A ground-state bootstrap for a spin-½ chain with XIZ, XX and Z terms

Each site n ∈ ℤ has a spin ½, with Pauli matrices Xₙ, Yₙ, Zₙ, and

H = Σₙ [XₙZₙ₊₂ + XₙXₙ₊₁ + Zₙ].

Without a trial state, bound ⟨Zₙ⟩ and the energy per site, e, in every translation-invariant ground state.

Bounds are rounded outwards (lower ones down, upper ones up). Widths and percentages come from the printed bounds.

A ground state is stationary and no local operator A can lower its energy, so ⟨[H, A]⟩ = 0 and ⟨A†[H, A]⟩ ≥ 0. Here

[H, Xₙ] = 2i(Yₙ + Xₙ₋₂Yₙ),
[H, Yₙ] = 2i(−Xₙ + Xₙ₋₁Zₙ + ZₙXₙ₊₁ − Xₙ₋₂Xₙ + ZₙZₙ₊₂),
[H, Zₙ] = 2i(−Xₙ₋₁Yₙ − YₙXₙ₊₁ − YₙZₙ₊₂).

A semidefinite program over locally translation-invariant density matrices on four spins gives only ⟨Zₙ⟩ ≥ −1. Each line adds one equation, or the real part of one inequality, rescaled and with its strings translated to the origin. It was picked for its gain and brevity, from up to 12 violated ones tried at that step. Its value at the previous optimum and the program's new bound follow. Any last steps that gained almost nothing are left out.
- A = Z₁Y₂X₃: ⟨Z₁Z₂ − Z₁X₂X₃ + Z₁Y₂Y₃ − X₁Y₂Y₃X₄ − X₁Z₂X₃X₄ + Z₁Z₂X₃Z₄⟩ = 0 (was 1.00), and now ⟨Zₙ⟩ ≥ −0.921.
- A = Z₁Y₂: ⟨Z₁X₂ + X₁Y₂Y₃ + X₁Z₂X₃ + Y₁Y₂Z₃ − Z₁Z₂X₃ − Z₁Z₂Z₄⟩ = 0 (was 0.36), and now ⟨Zₙ⟩ ≥ −0.913.
- A = Y₁X₂: ⟨Z₁ − X₁X₂ + Y₁Y₂ + X₁Y₂Y₃ + X₁Z₂X₃ + Z₁X₂Z₃ − X₁X₃X₄⟩ = 0 (was −0.15), and now ⟨Zₙ⟩ ≥ −0.901.

Starting afresh from ⟨Zₙ⟩ ≤ 1:
- A = 2X₁X₂ − iX₁Y₂ − iY₁X₂: ⟨4X₁ + 8Z₁ + 2X₁X₂ + X₁Z₂ − Y₁Y₂ + 4Z₁Z₂ + 7X₁Z₃ + X₁Z₄ + 2X₁Z₂Z₃ + 2X₁Z₃Z₄⟩ ≤ −4 (was 12.00), and now ⟨Zₙ⟩ ≤ 0.579.
- A = 2Z₁ + 2iY₁X₂ + iZ₁Y₂: ⟨6X₁ − 9Z₁ − 14X₁X₂ − 6X₁Z₂ − 2Z₁X₂ + 4Z₁Z₂ − 6X₁X₃ − 15X₁Z₃ − 2Z₁Z₃⟩ ≥ 8 (was 2.23), and now ⟨Zₙ⟩ ≤ 0.479.
- A = Y₁: ⟨X₁ − X₁Z₂ − Z₁X₂ + X₁X₃ − Z₁Z₃⟩ = 0 (was −0.69), and now ⟨Zₙ⟩ ≤ 0.413.
- A = 2X₁ − iY₁ + Z₁: ⟨2X₁ − 3Z₁ − 4X₁X₂ + 2X₁Z₂ + 2Z₁X₂ + 2X₁X₃ − 7X₁Z₃ + 2Z₁Z₃⟩ ≥ 4 (was 2.53), and now ⟨Zₙ⟩ ≤ 0.387.

Starting afresh from e ≤ 1.802:
- A = X₁X₂ − 2iY₁X₂ − Y₁Y₂: ⟨4X₁ + 8Z₁ + 5X₁X₂ + X₁Z₂ + 4Z₁Z₂ + 9X₁Z₃ + X₁Z₄ + 2X₁X₂Z₃ + 4X₁Z₂Z₃ + 2X₁Z₃Z₄⟩ ≤ −4 (was 22.19), and now e ≤ 0.317.
- A = 2Y₁ − 2iZ₁X₂ + iZ₁Z₂: ⟨X₁ + 4Z₁ + 9X₁X₂ + 3X₁Z₂ + Z₁X₂ − 2Z₁Z₂ + 5X₁X₃ + 7X₁Z₃ + Z₁Z₃⟩ ≤ −4 (was 3.50), and now e ≤ 0.029.
- A = 2X₁ − iY₁: ⟨4X₁ + 5Z₁ + 2X₁X₂ + 6X₁Z₃⟩ ≤ −4 (was −2.44), and now e ≤ −0.164.

The state may be averaged over complex conjugation and over the Pauli strings that commute with H, which settles many equations. With the remaining ones that fit the window (for single strings A within it), and the inequalities of all A on k adjacent spins, the bounds are as follows. Widths are those of e, relative to the estimate |e| ≈ 1.3513 from the trial state below.

spins | k | equations | ⟨Zₙ⟩ | e | width / |e| | time
3 | 1 | 1 | −0.961 to 0.394 | −1.463 to −0.344 | 83% | 0.06 s
4 | 2 | 6 | −0.900 to 0.111 | −1.367 to −0.870 | 37% | 0.09 s
5 | 3 | 28 | −0.869 to −0.205 | −1.3517 to −1.198 | 11% | 1 s
6 | 3 | 121 | −0.849 to −0.234 | −1.3514 to −1.206 | 11% | 25 s

A matrix-product state of bond dimension 4 has ⟨Zₙ⟩ = −0.2887 and proves e ≤ −1.3513. On five spins:

conditions | ⟨Zₙ⟩
equations only | −0.870 to 0.655
equations, k = 1 | −0.870 to 0.113
equations, k = 2 | −0.870 to −0.087
equations, k = 3 | −0.869 to −0.205
e ≤ −1.3513 only | −0.350 to −0.247
equations, k = 3, e ≤ −1.3513 | −0.313 to −0.272

The interval from commutators, of width 0.664, is 6.4 times wider than the one from the trial energy, of width 0.103. On five spins positivity alone gives e ≥ −1.3526, and commutators raise that to −1.3517, closing about 69% of its gap to −1.3513. Without a trial state, the best bounds are −0.849 ≤ ⟨Zₙ⟩ ≤ −0.234 and −1.3514 ≤ e ≤ −1.206. They come from the first table's row for six spins. The programs' certificates are not printed.